Bounds on the spread of a 1π hole in nitrous oxide

Nitrous oxide, NNO, is linear, in the order N–N′–O along z. It has N–N′ = 1.13 Å and N′–O = 1.18 Å. Ĥ is the Coulomb Hamiltonian of 10 electrons (12 more are frozen) in 9 orbitals: 1π⁴ 7σ² 2π⁴ of Hartree–Fock (RHF) in cc-pVDZ, and the 4 virtual combinations closest to the STO-3G space. Its rounded integrals define a finite-basis problem, not the continuum one. Energies are in eV, with totals counted from E(RHF) = −183.696 Eh. The Fock levels are 1π −20.70 (53% on N′), 7σ −18.84 (84% on N), 2π −13.19 (57% on O), 3π 5.67, 8σ 13.63 (44% on N′) and 9σ 32.47 (44% on N′). Percentages are uncertified weights of orbitals on atoms and, below, of vectors in excitations i → a of the RHF determinant (only the largest are listed).

ψ is the lowest of 1386 ¹A₁ states (in C₂v). An electron is suddenly removed from 1π. Bound the probability F(t) that the ion is left less than t above ψ, from k Lanczos steps on the normalized hole state. Their diagonal and off-diagonal elements a_k and b_k are fixed by its first 2k energy moments (ψ comes from an untimed, verified diagonalization). Bounds are rounded outwards. Widths are taken from the printed bounds; other table entries, intermediate steps and diagnostics use unrounded values.

The 1π spin orbital has occupation 0.9874, and its hole spreads over 2212 ²B₂ states with mean a₁ = 20.938, against Koopmans' 20.70. The variance, b₁² = 5.809², is 44% 2π² → 3π, 16% 1π² → 3π and 11% 1π 2π → 3π. By Cantelli, F(13) ≤ 5.809²/(5.809² + 7.938²) ≈ 0.349 and F(37) ≥ 16.062²/(5.809² + 16.062²) ≈ 0.884.

With a₂ = 38.178 and b₂ = 15.254, the orthonormal polynomials at t = 25 are p₁ = 4.062/5.809 = 0.6993 and p₂ = (−13.178×0.6993 − 5.809)/15.254 = −0.9849. So a line at 25 can hold at most 1/(1 + 0.6993² + 0.9849²) ≈ 0.407. It does so when the Lanczos matrix is extended to 3×3 with the diagonal element 25 − 15.254×0.6993/(−0.9849) ≈ 35.8, which gives the rounded weights 0.5753 at 17.1, 0.4067 at 25 and 0.0180 at 52.9. By the Chebyshev–Markov–Stieltjes inequalities, its weight below t, without and with that line, encloses the true one: F(25) is in [0.575, 0.983]. No gap is needed.

The chain goes on with (a, b) = (56.0, 17.9), (67.3, 30.1), …, and 32 steps take 150 ms. The table bounds F(t), and its last row the most that any cell of a fine partition of the energy axis can hold:
t | k = 1 | k = 2 | k = 4 | k = 8 | k = 16 | k = 32
13 | [0, 0.349] | [0, 0.157] | [0, 0.025] | [0, 0.008] | [0, 0.007] | [0.005, 0.006]
17 | [0, 0.686] | [0, 0.564] | [0, 0.367] | [0, 0.297] | [0.004, 0.047] | [0.005, 0.006]
19 | [0, 0.900] | [0, 0.899] | [0.061, 0.846] | [0.157, 0.817] | [0.572, 0.770] | [0.718, 0.720]
21 | [0, 1] | [0.100, 0.967] | [0.487, 0.874] | [0.565, 0.848] | [0.726, 0.786] | [0.764, 0.777]
23 | [0.111, 1] | [0.375, 0.977] | [0.646, 0.898] | [0.686, 0.871] | [0.744, 0.820] | [0.777, 0.784]
25 | [0.328, 1] | [0.575, 0.983] | [0.710, 0.928] | [0.739, 0.899] | [0.760, 0.869] | [0.781, 0.790]
29 | [0.658, 1] | [0.763, 0.992] | [0.778, 0.986] | [0.798, 0.973] | [0.830, 0.950] | [0.893, 0.905]
37 | [0.884, 1] | [0.888, 1] | [0.934, 0.997] | [0.953, 0.994] | [0.967, 0.992] | [0.979, 0.987]
any one line | ≤ 1 | ≤ 0.95 | ≤ 0.83 | ≤ 0.78 | ≤ 0.76 | ≤ 0.72

Diagonalization (uncertified) finds the main lines 0.71 at 18.16 (65% 1π hole), 0.054 at 20.38 (77% 2π² → 3π), 0.10 at 26.29 (41% 2π² → 3π) and 0.053 at 32.20 (23% 7σ 2π → 8σ). By k = 32, at least 28% of the 1π hole is provably outside its strongest line.

For each hole, the same bounds on F at a window's two ends bound the weight in it:
hole | occupation | a₁ | b₁ | k | heaviest Ritz line | window | weight in it
1π | 0.987 | 20.94 | 5.81 | 32 | 0.713 at 18.16 | 16 to 20 | [0.712, 0.721]
7σ | 0.990 | 18.90 | 5.13 | 32 | 0.908 at 17.45 | 15 to 19 | [0.907, 0.909]
2π | 0.970 | 14.09 | 5.72 | 32 | 0.935 at 12.73 | 11 to 15 | [0.934, 0.936]